Diamagnetism and the Landau bound combined

(a) A particle in the plane has H = Π² + V, where Π = p − A and ħ = 2m = 1. The field curl A is B = r² + 6, and V = 3r² − 1/(2r). Enclose its lowest energy E₀ over all angular momenta.
(b) As in (a), with V = 3r² − 1/r.

Bounds are rounded outwards (lower ones down, upper ones up). Gaps and percentages come from the rounded numbers as printed.

(a) As [Π₁, Π₂] = iB, Π² − B is a square. By the diamagnetic inequality also Π² ≥ div W − W² for any radial field W, with div W = W′ + W/r. Mixing them in shares θ and 1 − θ gives H ≥ U = V + θB + (1 − θ)(div W − W²).

θ = 0 with W = 3r/2 + 1/2 has
  U = 3r² − 1/(2r) + (−9r²/4 − 3r/2 + 11/4 + 1/(2r)) = 3r²/4 − 3r/2 + 11/4
  U − 2 = 3r²/4 − 3r/2 + 3/4 = (3/4)(r − 1)² ≥ 0
so E₀ ≥ 2.

θ = 2/3 with W = 2r + 3/2 has
  U = 3r² − 1/(2r) + (2/3)(r² + 6) + (1/3)(−4r² − 6r + 7/4 + 3/(2r)) = 7r²/3 − 2r + 55/12
  U − 349/84 = 7r²/3 − 2r + 3/7 = (7/3)(r − 3/7)² ≥ 0
so E₀ ≥ 349/84 > 4.154.

Upper bound. Take A azimuthal, of size r³/4 + 3r. Radial states see the potential r⁶/16 + 3r⁴/2 + 12r² − 1/(2r). The state ψ = e^(−a²r²/2) has ⟨rⁿ⁺²⟩/⟨rⁿ⟩ = (n + 2)/(2a²) and ⟨r⟩ = √π/(2a), and kinetic energy a². So ⟨H⟩ = a² + 3/(8a⁶) + 3/a⁴ + 12/a² − √π·a/2, which has a minimum near a = 2.04, and a = 2 gives E₀ ≤ 4 + 3/512 + 3/16 + 3 − √π = 3683/512 − √π < 5.421.

So 4.154 ≤ E₀ ≤ 5.421, a gap of 19% of ⟨Π²⟩ (6.54). Numerically (uncertified) E₀ ≈ 5.3831. On the same scale the lower bounds 2.000 and 4.154 miss it by 52% and 19%, and the upper by 0.58%.

(b) θ = 0 with W = r + 1 has
  U = 3r² − 1/r + (−r² − 2r + 1 + 1/r) = 2r² − 2r + 1
  U − 1/2 = 2r² − 2r + 1/2 = 2(r − 1/2)² ≥ 0
so E₀ ≥ 1/2 = 0.5.

θ = 1/2 with W = r + 2 has
  U = 3r² − 1/r + (1/2)(r² + 6) + (1/2)(−r² − 4r − 2 + 2/r) = 3r² − 2r + 2
  U − 5/3 = 3r² − 2r + 1/3 = 3(r − 1/3)² ≥ 0
so E₀ ≥ 5/3 > 1.66.

Upper bound. Take A azimuthal, of size r³/4 + 3r. Radial states see the potential r⁶/16 + 3r⁴/2 + 12r² − 1/r. The state ψ = e^(−a²r²/2) has ⟨rⁿ⁺²⟩/⟨rⁿ⟩ = (n + 2)/(2a²) and ⟨r⟩ = √π/(2a), and kinetic energy a². So ⟨H⟩ = a² + 3/(8a⁶) + 3/a⁴ + 12/a² − √π·a, which has a minimum near a = 2.18, and a = 7/3 gives E₀ ≤ 49/9 + 2187/941192 + 243/2401 + 108/49 − 7√π/3 < 3.62.

So 1.66 ≤ E₀ ≤ 3.62, a gap of 28% of ⟨Π²⟩ (6.97). Numerically (uncertified) E₀ ≈ 3.394. On the same scale the lower bounds 0.50 and 1.66 miss it by 42% and 25%, and the upper by 3.2%.